Hydrogen in a hard sphere with an electric field and a magnetic field

In atomic units and without spin, H = ½(p + A)² − 1/r + 30z, with A = 2(−y, x, 0), in the continuum ball r < 1, with ψ = 0 at its wall. Enclose E, the lowest level with L_z = 0. Levels are counted within that sector.

Bounds are rounded outwards (lower ones and floors down, upper ones up). Gaps come from the printed numbers.

Split off U = 30z + 2(x² + y²), which is at least −30 in the ball. The rest, including 2L_z, separates, and local energies bound its first levels:
level | orbital | at least | with U = −30
1 | 1s | 2.37 | −27.63
2 | 2p | 8.22 | −21.78
3 | 3d | 14.96 | −15.04
4 | 2s | 16.57 | −13.43
5 | 4f | 22.89 | −7.11
6 | 3p | 27.47 | −2.53
7 | 5g | 32.03 | 2.03
8 | 4d | 39.31 | 9.31
9 | 3s | 40.86 | 10.86
10 | 6h | 42.37 | 12.37
11 | 5f | 52.39 | 22.39

Try f = (1 − r)Y(0, 0), where Y(ℓ, m) are normalized spherical harmonics with Condon–Shortley signs.
  zY(0, 0) = r[(√3/3)Y(1, 0)], and ⟨r⟩ = 1/2.
  (x² + y²)Y(0, 0) = r²[(2/3)Y(0, 0) − (2√5/15)Y(2, 0)], and ⟨r²⟩ = 2/7.
With ⟨½p²⟩ = 5 and ⟨1/r⟩ = 5/2, E ≤ 5 − 2.5 + 8/21 ≤ 2.89, and the variance is 90.33. Temple's bound E ≥ ⟨H⟩ − variance/(ρ − ⟨H⟩) needs a floor ρ under level 2 but above ⟨H⟩, and −21.78 is too low.

To raise it, replace U by sU − 30(1 − s), so that every level rises with s. A floor ρ for one level then stays valid at larger s. There, each negative root of (H − ρ)v = μ(H − ρ)²v in a basis gives a floor ρ + 1/μ for one of the levels below (Lehmann). With 105 polynomials, and each s chosen beforehand from their Ritz values:
s | floor used | new floors, from level 1 | seconds, given the matrices
0.3 | 22.39 for level 11 | −19.64, −13.05, −6.09, −4.44, 2.00, 6.45, 11.19, 18.35, 19.92, 21.56 | 0.005
0.5 | 18.35 for level 8 | −15.35, −7.65, −0.59, 1.55, 7.99, 12.37, 17.29 | 0.005
0.65 | 17.29 for level 7 | −12.51, −3.83, 3.22, 5.99, 12.37, 16.81 | 0.004
0.75 | 16.81 for level 6 | −10.74, −1.39, 5.64, 8.90, 15.22 | 0.004
0.95 | 15.22 for level 5 | −7.48, 3.26, 10.25, 14.49 | 0.004
1 | 14.49 for level 4 | −6.70, 4.37, 11.36 | 0.004
With ρ = 4.37 as the floor for level 2, the single function f gives about 2.881 − 90.33/1.489, so E ≥ −58. Three orthogonal functions, each normalized, do better:
function | row of H | row of H² | coefficient
(1 − r)Y(0, 0) | 2.88, 9.26, −0.21 | 98.63, 119.59, 88.02 | 5
r(1 − r)Y(1, 0) | 9.26, 9.08, 10.00 | 119.59, 340.69, 272.91 | −3
r²(1 − r)Y(2, 0) | −0.21, 10.00, 16.98 | 88.02, 272.91, 664.71 | 1
That mixture has ⟨H⟩ ≈ −169.2/35 ≈ −4.83, ⟨H²⟩ ≈ 1851.71/35 ≈ 52.91 and variance 29.6, so −8.1 ≤ E ≤ −4.8.

Lehmann's lower bound is Temple's for the best mixture. Here it and Ritz's upper bound use polynomials in r, x, y and z that vanish at the wall, and Δ ≈ 11.1 is the distance to level 2.
degree | functions | Lehmann from 4.37 | Ritz | gap/Δ | seconds, given the matrices
1 | 1 | −58 | 3 | 5.5 | 0.003
2 | 3 | −8.6 | −4.0 | 0.41 | 0.003
3 | 6 | −7.1 | −5.9 | 0.11 | 0.003
4 | 10 | −6.74 | −6.54 | 0.018 | 0.003
5 | 15 | −6.701 | −6.677 | 0.0022 | 0.003
7 | 28 | −6.69737 | −6.69690 | 4.2e-5 | 0.004
9 | 45 | −6.6970598 | −6.6970498 | 9.0e-7 | 0.004
The first floor, −21.78, is below E itself.

The best function has ⟨z⟩ ≈ −0.498 (f has 0) and ⟨x² + y²⟩ ≈ 0.124 (f has 0.190), and its largest weights are 0.4324 on Y(1, 0), 0.4053 on Y(0, 0), 0.1377 on Y(2, 0), 0.0223 on Y(3, 0) and 0.0022 on Y(4, 0) (uncertified).

Scaling the applied fields:
factor | steps in s | level 2's floor before | after | lower | upper
0.1 | 1 | 5.22 | 8.18 | 2.2485 | 2.2486
0.3 | 3 | −0.78 | 7.89 | 1.2938 | 1.2939
0.7 | 5 | −12.78 | 6.34 | −2.6659 | −2.6658
1 | 6 | −21.78 | 4.37 | −6.6971 | −6.6970
1.3 | 7 | −30.78 | 1.82 | −11.2511 | −11.2510